How much charge puts NeF¹⁸⁺'s 5gγ level at −50/9?

An electron in ℝ³ has H = −½Δ − λ(10/r_A + 9/r_B) in atomic units, with A and B fixed 0.3 apart. 5gγ is the lowest level with axial angular momentum 4. We enclose the coupling λ at which its energy is −50/9.

Bounds are rounded outwards (lower ones down, upper ones up), and the denominator ⟨P·WP⟩ is rounded down. Gaps come from the printed bounds.

Put ξ = (r_A+r_B)/0.3, η = (r_B−r_A)/0.3 and ψ = (x+iy)⁴e^(−0.5ξ)P(ξ,η), with AB along z. Times 2r_Ar_B, the equation becomes LP = λWP, with W = 5.7ξ + 0.3η ≥ 5.4 and
LP = −(ξ²−1)(P_ξξ − P_ξ) − 10ξ(P_ξ − 0.5P) − (1−η²)(P_ηη − 0.25P) + 10ηP_η.
L is symmetric for the weight [(ξ²−1)(1−η²)]⁴e^(−ξ), under which ξ and η are independent, with ⟨ξ⟩ = 2431/266, ⟨ξ²⟩ = 12288/133, ⟨η²⟩ = 1/11, ⟨η⁴⟩ = 3/143 and ⟨η⁶⟩ = 1/143.

λ is the lowest eigenvalue of this problem, and Temple's bound needs a floor ρ under the second. The values of 1/λ are the eigenvalues of the attraction relative to −½Δ + 50/9. For one charge Z they are (3/10)Z times 1/5 (once), 1/6, 1/7, …, from hydrogen's levels at m = 4. By Weyl's inequality, the sum's second is at most A's second plus B's first. So 1/λ₂ ≤ (3)(1/6) + (27/10)(1/5), and ρ = 25/26 will do. Adding the two top ones already gives λ ≥ 50/57.

L acts as
L(1) = 0.25 + 5ξ − 0.25η²,
L(η) = 10.25η + 5ξη − 0.25η³,
so P = 24 + η has LP = 6 + 120ξ + 10.25η + 5ξη − 6η² − 0.25η³ and WP = 136.8ξ + 7.2η + 5.7ξη + 0.3η².
Then ⟨P·LP⟩/⟨P·WP⟩ ≈ 26456.591/30011.530, the mean, is between 0.881547 and 0.881548, so λ ≤ 0.881548. The residual f = LP − 0.88WP is
6 − 0.384ξ + 3.914η − 0.016ξη − 6.264η² − 0.25η³.
Averaged over η, f² is about 31.34 − 4.182ξ + 0.1475ξ², and its exact coefficients give ⟨f²⟩ ≤ 6.75. The variance is at most ⟨f²/W⟩/⟨P·WP⟩, and W ≥ 5.4 puts that under 6.75/(5.4×30011.530) ≤ 4.17×10⁻⁵. Temple's bound, mean − variance/(ρ − mean), is λ ≥ 0.881547 − 4.17×10⁻⁵/(25/26 − 0.881548) ≥ 0.88102.

Goerisch's device recovers what W ≥ 5.4 wastes: for any polynomial w, ⟨f²/W⟩ ≤ 2⟨fw⟩ − ⟨Ww²⟩ + ⟨(f−Ww)²⟩/5.4. From 1.25 at w = 0, the best w of degrees (0,1) in ξ and η gives 0.730 (λ ≥ 0.881242), (1,2) gives 0.256 (λ ≥ 0.881440), (1,4) gives 0.256 (λ ≥ 0.881440), (2,6) gives 0.194 (λ ≥ 0.881466) and (4,8) gives 0.177 (λ ≥ 0.881473).

At w = 0, dropping any term but the 24 from 24 + η leaves [0.88084, 0.88156] without η.

Lehmann's method maximizes Temple's bound over all P of given degrees in ξ and η, still with ρ = 25/26. The small w has the same degrees as P, and the large w, which the gap refers to, one more in ξ and two more in η. Each row raises whichever degree turns out to help more.
degrees | λ ≥ (small w) | λ ≥ (large w) | λ ≤ | gap/λ | time
(0,0) | 0.88102 | 0.88145 | 0.88156 | 0.012% | 2 ms
(1,0) | 0.881194 | 0.881496 | 0.881546 | 0.0057% | 3 ms
(1,1) | 0.881461 | 0.881517 | 0.881534 | 0.0019% | 6 ms
(2,1) | 0.8814878 | 0.8815252 | 0.8815327 | 0.00085% | 10 ms
(2,2) | 0.8815241 | 0.8815288 | 0.8815319 | 0.00035% | 20 ms
(3,2) | 0.88152961 | 0.88153082 | 0.88153176 | 0.00011% | 40 ms
(4,2) | 0.88153103 | 0.88153140 | 0.88153173 | 3.7×10⁻⁵% | 60 ms
(5,2) | 0.88153146 | 0.88153159 | 0.88153172 | 1.5×10⁻⁵% | 0.1 s

By scaling, charges 10 and 9 at the distance 0.3λ have the energy (−50/9)/λ². By the virial theorem, distance times energy falls as they part, so NeF¹⁸⁺ at 0.3 has 5gγ below (−50/9)/0.881532 ≤ −6.302.